Error bounds on the dipole moment μ_z of MgNC

MgNC is linear, in the order Mg–N–C along z. It has Mg–N = 1.95 Å and N–C = 1.18 Å. Ĥ is the Coulomb Hamiltonian of 7 electrons (18 more are frozen) in 9 orbitals: 2π⁴ 8σ² 9σ¹ of Hartree–Fock (ROHF) in cc-pVDZ, and the lowest 5 of the 6 virtual combinations closest to the ANO-RCC-MB space. Its rounded integrals define a finite-basis problem, not the continuum one. Energies are in mEh, with totals counted from E(ROHF) = −291.941 Eh. The spin-averaged Fock levels are 2π −448 (66% on N), 8σ −430 (89% on C), 9σ −141 (98% on Mg), 3π 66 (95% on Mg), 10σ 243 (81% on Mg) and 4π 337 (64% on C). Percentages are uncertified weights of orbitals on atoms and, below, of vectors in excitations i → a of the ROHF determinant (only the largest are listed).

ψ is the lowest of 1524 ²A₁ states (in C₂v), and A is the dipole moment μ_z, Σqz over all charges q, about the centre of nuclear charge (in D). Operators are projected on these states. Enclose ⟨A⟩ in ψ from the means E, a and standard deviations σ, Δ of Ĥ, A in trial states φ: configuration interaction with at most a given number of unpaired electrons, the seniority. A sharp floor under the second level may be used. Bounds are rounded outwards. Widths are taken from the printed bounds; other table entries, intermediate steps and diagnostics use unrounded values.

As an exception, ratios quoted in the text come from the printed numbers. Bounds on sin θ are rounded up, and the worst-case cos θ down.

The one-electron matrix of A has the rounded eigenvalues −10, −8.9 (×2), −3.1 (×2), 1.9, 6.4 (×2), 11.4, and the frozen electrons add 23.4. Filling the unrounded ones from either end with 4 up spins and 3 down spins gives A₋ = −36 ≤ A ≤ A₊ = 74. Shell by shell, ROHF gives 23.378 (frozen electrons) − 4×4.631 (2π) − 2×9.891 (8σ) + 10.087 (9σ) ≈ −4.84. The determinant's Δ² = 4×2.36² (2π → 4π) + 3.33² (9σ → 10σ) + 4×1.59² (2π → 3π) + 2×1.07² (8σ → 10σ) + 0.803² (8σ → 9σ) ≈ 6.81², and its σ² = 286² is 88% 2π² → 4π² and 6.1% 8σ² → 4π². The second ²A₁ level (64% 8σ → 9σ), rounded down, is β = 124. A verified Cholesky factorization of Ĥ − β plus a rank-one term proves that only ψ lies below it (this step needs the whole matrix, and is not timed below).

Write ψ = φ cos θ + χ sin θ, with χ ⊥ φ. Any admixture of levels above β adds to the spread of φ's energy, so (Temple, Eckart) tan θ ≤ σ/(β − E), which for seniority 1 is 163.5/(124 + 40.9): at worst, sin θ = 0.705 and cos θ = 0.7092. If B ⪰ 0 has mean b in φ, Cauchy–Schwarz gives ⟨B⟩ ≥ ⟨ψ|B|φ⟩²/b ≥ (b cos θ − Δ sin θ)²/b for a positive bracket (Weinhold). Here a = −4.9 and Δ = 6.471. For B = A + 36 the bracket is 31.1×0.7092 − 6.471×0.705 = 17.5, so ⟨A⟩ ≥ −36 + 17.5²/31.1 ≈ −27. For B = 74 − A the bracket is 78.9×0.7092 − 6.471×0.705 = 51.4, so ⟨A⟩ ≤ 74 − 51.4²/78.9 ≈ 41.

The same steps for each trial state, with the milliseconds taken to find it, give:
φ | dimension | ms | E | σ | a | Δ | sin θ ≤ | lower | upper
ROHF | 1 | <0.1 | 0.0 | 286 | −4.8 | 6.81 | 0.918 | −35 | 66
seniority 1 | 168 | 2 | −40.9 | 164 | −4.9 | 6.47 | 0.705 | −27 | 41
seniority 3 | 738 | 56 | −44.6 | 157 | −5.3 | 6.46 | 0.682 | −26 | 38
seniority 5 | 1398 | 310 | −67.5 | 9.56 | −5.3 | 6.07 | 0.0499 | −6.0 | −4.4

Every interval contains the ROHF value, −4.84, so the direction of the correlation shift is not decided. ⟨A⟩ is negative, as seniority 5 is the first to prove, so that the C end is the negative one. The width at seniority 5 is 3.9 times 0.413, the distance from ROHF's −4.843 to the uncertified true −5.256.

Diagonalization (uncertified) gives E₀ = −67.55 and ⟨A⟩ = −5.26, and locates the slack. For some of the trial states, the table compares the bound on sin θ that an exact E₀ would allow with the true value, and then shows what the error χ is made of and how much it changes ⟨A⟩:
φ | E − E₀ | Eckart's √((E − E₀)/(β − E₀)) | true sin θ | χ | unsigned cosine of χ and (A − a)φ | linear term, sin 2θ ⟨χ, Aφ⟩ | ⟨A⟩ − a
seniority 1 | 27 | 0.38 | 0.17 | 87% doubles | 0.16 | −0.35 | −0.31
seniority 3 | 23 | 0.35 | 0.15 | 96% doubles | 0.021 | 0.040 | 0.00029
seniority 5 | 0.060 | 0.018 | 0.0068 | 66% triples | 0.069 | 0.0057 | 0.0064

At seniority 3, the bound on sin θ is 4.5 times the truth: it allows for an error only 192 above E₀, while the root-mean-square excitation is 1040. For seniority 3, (A − a)φ is 94% singles and χ mainly doubles, and taking the two as parallel overstates the linear term 48-fold.

With seniority 5's sin θ ≤ 0.0499, other observables are bounded too:
observable | range | ROHF | a | Δ | lower | upper
spatial extent, Σr² over the 7 active electrons, about the centre of nuclear charge (in a₀²) | [56, 176] | 93.9 | 94.5 | 11.5 | 93.2 | 95.9
quadrupole moment Θ_zz, ½Σq(3z² − r²) over all charges q, about the centre of nuclear charge (in ea₀²) | [−54, 50] | −7.2 | −7.7 | 11.9 | −9.0 | −6.3

Varying N–C, with new orbitals, seniority 5 gives:
N–C | β − E | σ | sin θ ≤ | range | a | Δ | lower | upper
1.00 Å | 170 | 7.17 | 0.0421 | [−34, 73] | −5.7 | 5.63 | −6.3 | −5.1
1.18 Å | 191 | 9.56 | 0.0499 | [−36, 74] | −5.3 | 6.07 | −6.0 | −4.4
1.40 Å | 183 | 14.1 | 0.0771 | [−39, 74] | −4.7 | 6.63 | −5.9 | −3.1
1.60 Å | 117 | 24.0 | 0.201 | [−42, 73] | −4 | 7.17 | −9 | 2
1.90 Å | 54 | 61.6 | 0.753 | [−50, 70] | −3 | 7.88 | −37 | 46